Power iteration with two-sided bounds for the Bose–Hubbard model on an octahedron

The bonds ⟨ij⟩ are 1–2, 1–3, 1–4, 1–5, 2–3, 2–4, 2–6, 3–5, 3–6, 4–5, 4–6, 5–6. N bosons have H = −Σ t(bᵢ†bⱼ + bⱼ†bᵢ) + Σ U nᵢ(nᵢ − 1)/2. Enclose the lowest eigenvalue E₀ for
  (a) N = 3; t = 1; U = 6
  (b) N = 3; t = 1; U = −2
  (c) N = 3; t = 1; U = 2
  (d) N = 3; t = 2; U = −1

Bounds are rounded outwards (lower ones down, upper ones up). Percentages come from the rounded numbers as printed.

(a) Use the symmetric wavefunction ψ of the N positions, labelled by the sites' occupations. A hop from a site with n bosons then carries a factor n. No off-diagonal element is positive, so by Perron–Frobenius some ground state is nonnegative and has every symmetry. Up to the site permutations (1 2 3 6 5 4), (1 6) and (1 2 6 5), the amplitudes (with their weights) are ψ₁ on 300000 (6), ψ₂ on 210000 (72), ψ₃ on 200001 (18), ψ₄ on 111000 (48), ψ₅ on 110010 (72). The weight w counts the configurations that share an amplitude, times N!/Π nᵢ!. H is symmetric for the squared norm Σ wψ², and ⟨H⟩ = Σ wψ(Hψ)/Σ wψ². On the amplitudes, H acts as
  (Hψ)₁ = 18ψ₁ − 12ψ₂
  (Hψ)₂ = −ψ₁ + 2ψ₂ − ψ₃ − 4ψ₄ − 2ψ₅
  (Hψ)₃ = −4ψ₂ + 6ψ₃ − 8ψ₅
  (Hψ)₄ = −6ψ₂ − 6ψ₅
  (Hψ)₅ = −2ψ₂ − 2ψ₃ − 4ψ₄ − 4ψ₅

For any positive ψ, E₀ lies between the least and the greatest ratio Hψ/ψ (Collatz–Wielandt), taken entry by entry. A well-chosen constant minus H amplifies the ground state, at least for the first few steps. Apply 12 − H repeatedly, removing common factors. Each row gives valid bounds, rounded outwards, with the first entry that sets each, and the best are kept:
ψ | Hψ | least ratio | greatest ratio
(1, 1, 1, 1, 1) | (6, −6, −6, −12, −12) | −12.0000 (ψ₄) | 6.0000 (ψ₁)
(1, 3, 3, 4, 4) | (−18, −22, −26, −42, −44) | −18.0000 (ψ₁) | −7.3333 (ψ₂)
(15, 29, 31, 45, 46) | (−78, −260, −298, −450, −484) | −10.5218 (ψ₅) | −5.2000 (ψ₁)
(129, 304, 335, 495, 518) | (−1326, −2872, −3350, −4932, −5330) | −10.2896 (ψ₅) | −9.4473 (ψ₂)
The last ψ has ⟨H⟩ = −400061160/39854376 ≤ −10.0380.

Hence −10.2896 ≤ E₀ ≤ −10.0380, a gap of 2.5% of the trial energy's depth below the best unsymmetrized configuration (at 0). Numerically (uncertified) E₀ ≈ −10.0462, so the lower bound has 97% of the slack.

(b) Now
  (Hψ)₁ = −6ψ₁ − 12ψ₂
  (Hψ)₂ = −ψ₁ − 6ψ₂ − ψ₃ − 4ψ₄ − 2ψ₅
  (Hψ)₃ = −4ψ₂ − 2ψ₃ − 8ψ₅
  (Hψ)₄ = −6ψ₂ − 6ψ₅
  (Hψ)₅ = −2ψ₂ − 2ψ₃ − 4ψ₄ − 4ψ₅

Apply −4 − H repeatedly:
ψ | Hψ | least ratio | greatest ratio
(1, 1, 1, 1, 1) | (−18, −14, −14, −12, −12) | −18.0000 (ψ₁) | −12.0000 (ψ₄)
(7, 5, 5, 4, 4) | (−102, −66, −62, −54, −52) | −14.5715 (ψ₁) | −12.4000 (ψ₃)
(37, 23, 21, 19, 18) | (−498, −308, −278, −246, −236) | −13.4595 (ψ₁) | −12.9473 (ψ₄)
(175, 108, 97, 85, 82) | (−2346, −1424, −1282, −1140, −1078) | −13.4118 (ψ₄) | −13.1463 (ψ₅)
(823, 496, 447, 400, 375) | (−10890, −6596, −5878, −5226, −4986) | −13.2984 (ψ₂) | −13.0650 (ψ₄)
The last ψ has ⟨H⟩ = −571586760/43178688 ≤ −13.2377.

Hence −13.2984 ≤ E₀ ≤ −13.2377, a gap of 0.84% of the trial energy's depth below the best unsymmetrized configuration (at −6). Numerically E₀ ≈ −13.2382, so the lower bound has over 99% of the slack.

(c) Now
  (Hψ)₁ = 6ψ₁ − 12ψ₂
  (Hψ)₂ = −ψ₁ − 2ψ₂ − ψ₃ − 4ψ₄ − 2ψ₅
  (Hψ)₃ = −4ψ₂ + 2ψ₃ − 8ψ₅
  (Hψ)₄ = −6ψ₂ − 6ψ₅
  (Hψ)₅ = −2ψ₂ − 2ψ₃ − 4ψ₄ − 4ψ₅

Apply 3 − H repeatedly:
ψ | Hψ | least ratio | greatest ratio
(1, 1, 1, 1, 1) | (−6, −10, −10, −12, −12) | −12.0000 (ψ₄) | −6.0000 (ψ₁)
(9, 13, 13, 15, 15) | (−102, −138, −146, −168, −172) | −11.4667 (ψ₅) | −10.6153 (ψ₂)
(129, 177, 185, 213, 217) | (−1350, −1954, −2074, −2364, −2444) | −11.2627 (ψ₅) | −10.4651 (ψ₁)
The last ψ has ⟨H⟩ = −95207688/8539704 ≤ −11.1488.

Hence −11.2627 ≤ E₀ ≤ −11.1488, a gap of 1.0% of the trial energy's depth below the best unsymmetrized configuration (at 0). Numerically E₀ ≈ −11.1503, so the lower bound has 99% of the slack.

(d) Now
  (Hψ)₁ = −3ψ₁ − 24ψ₂
  (Hψ)₂ = −2ψ₁ − 9ψ₂ − 2ψ₃ − 8ψ₄ − 4ψ₅
  (Hψ)₃ = −8ψ₂ − ψ₃ − 16ψ₅
  (Hψ)₄ = −12ψ₂ − 12ψ₅
  (Hψ)₅ = −4ψ₂ − 4ψ₃ − 8ψ₄ − 8ψ₅

Apply −6 − H repeatedly:
ψ | Hψ | least ratio | greatest ratio
(1, 1, 1, 1, 1) | (−27, −25, −25, −24, −24) | −27.0000 (ψ₁) | −24.0000 (ψ₄)
(21, 19, 19, 18, 18) | (−519, −467, −459, −444, −440) | −24.7143 (ψ₁) | −24.1578 (ψ₃)
(393, 353, 345, 336, 332) | (−9651, −8669, −8481, −8220, −8136) | −24.5827 (ψ₃) | −24.4642 (ψ₄)
The last ψ has ⟨H⟩ = −622810476/25396128 ≤ −24.5238.

Hence −24.5827 ≤ E₀ ≤ −24.5238, a gap of 0.27% of the trial energy's depth below the best unsymmetrized configuration (at −3). Numerically E₀ ≈ −24.5239, so the lower bound has over 99% of the slack.